Bose–Bose mixture on the kagome lattice at filling 1/2 + 1/2

Each site of the infinite kagome lattice (corner-sharing triangles) holds any number of bosons a and b, with n = n_a + n_b. A site has 4 neighbours.
H = −Σ_⟨ij⟩ K_ij + Σ u_i, with K_ij = a_i†a_j + ½b_i†b_j + h.c. and u = 20n_a(n_a − 1) + 40n_b(n_b − 1) − 10n_a n_b.
Bound e, the lowest energy per site at mean density ⟨n_a⟩ = 1/2 and ⟨n_b⟩ = 1/2.

Bounds and percentage ranges are rounded outwards (lower ends down, upper ends up). Gaps and other percentages come from the printed numbers.

Anderson's bound writes H as a sum of overlapping cluster Hamiltonians h, each at least its lowest level. A chemical potential handles the density: replacing u by v = u + 4.5n shifts e by 4.5. Each h conserves N = Σ n, so small N can be diagonalized (levels at or near the minimum are rounded down, to certified floors). For the tail of large N, h is bounded by a sum of one-site floors, since K_ij ≤ κ_i + κ_j with κ = n_a + ½n_b, and minimizing over the composition gives u ≥ (155/14)n² − 20n_a − 40n_b. Of the coefficients of n_a and n_b, the lower is used for n.
A bond has h = −K₁₂ + ¼(v₁ + v₂). On |a, b⟩, |ab, 0⟩ (symmetrized) it is [9/4, −3/2; −3/2, −1/4]. For N = 0…6 the lowest levels, with their (N_a, N_b), are 0, 0.125 (1, 0), −0.9526 (1, 1), −0.176 (1, 2), −0.935 (2, 2), 5.939 (3, 2), 15.608 (4, 2). For whole n the floor is (155/56)n² − 9.375n ≥ 10n − 465/14 on each end, so h ≥ 10N − 465/7, which is at least 3.5714 from N = 7 on. So e ≥ −4.5 + 2 × (−0.9526) ≥ −6.406.

Trial states bound e from above. The best Gutzwiller product of one-site states that was found has probabilities P(0), P(1), … ≈ 0.443, 0.116, 0.440, 0.001, <0.001, … with |⟨a⟩| = 0.36 and |⟨b⟩| = 0.33. From its unrounded amplitudes, on-site energy −4.361 and hopping −0.7296 give e ≤ −5.090. Products of clusters of 2 sites, holding 1/4 of the bonds, give −5.136. Those of 3 sites, holding 1/2 of the bonds, give −5.203.

In the table, a cluster's bonds first have equal weights within a class, each with its share of its ends. Then each u, n_a, n_b and bond gets its own weight. The chemical potential is optimized for every entry. Sectors up to the listed N are certified one by one, on symmetric states, which hold the lowest level by Perron–Frobenius. Gaps from the reweighted bounds to −5.203 are relative to T = 0.689, the size of the hopping energy in the cluster product.
clusters | sites | N ≤ | states in the largest sector | e ≥ (equal) | e ≥ (reweighted) | gap | seconds
bonds | 2 | 18 | 50 | −6.406 | −6.406 | 175% | 0.5
pairs of adjacent bonds | 3 | 11 | 300 | −5.881 | −5.837 | 92% | 1
triangles | 3 | 11 | 104 | −5.784 | −5.784 | 84% | 0.3

At the optimum the 3-site cluster has N = 2 and 4 with weights 0.50 and 0.50, and P(n) ≈ 0.437, 0.128, 0.432, 0.003, <0.001, …, against 0.457, 0.087, 0.455, 0.001, <0.001, … in the cluster product. Thus −5.784 ≤ e ≤ −5.203, and the Gutzwiller bound is too high by 16% to 101% of T.

With the hopping scaled by s, using reweighted triangles:
s | e ≥ | Gutzwiller e ≤
1/4 | −5.046 | −4.999
1/2 | −5.192 | −4.999
3/4 | −5.442 | −4.999
5/4 | −6.198 | −5.332
3/2 | −6.667 | −5.657
2 | −7.715 | −6.452
As e is concave in s, the true hopping energy at s = 1 is at least (−7.715 + 5.203)/1 = −2.512 and at most (−5.203 + 5.046)/0.75 < −0.209.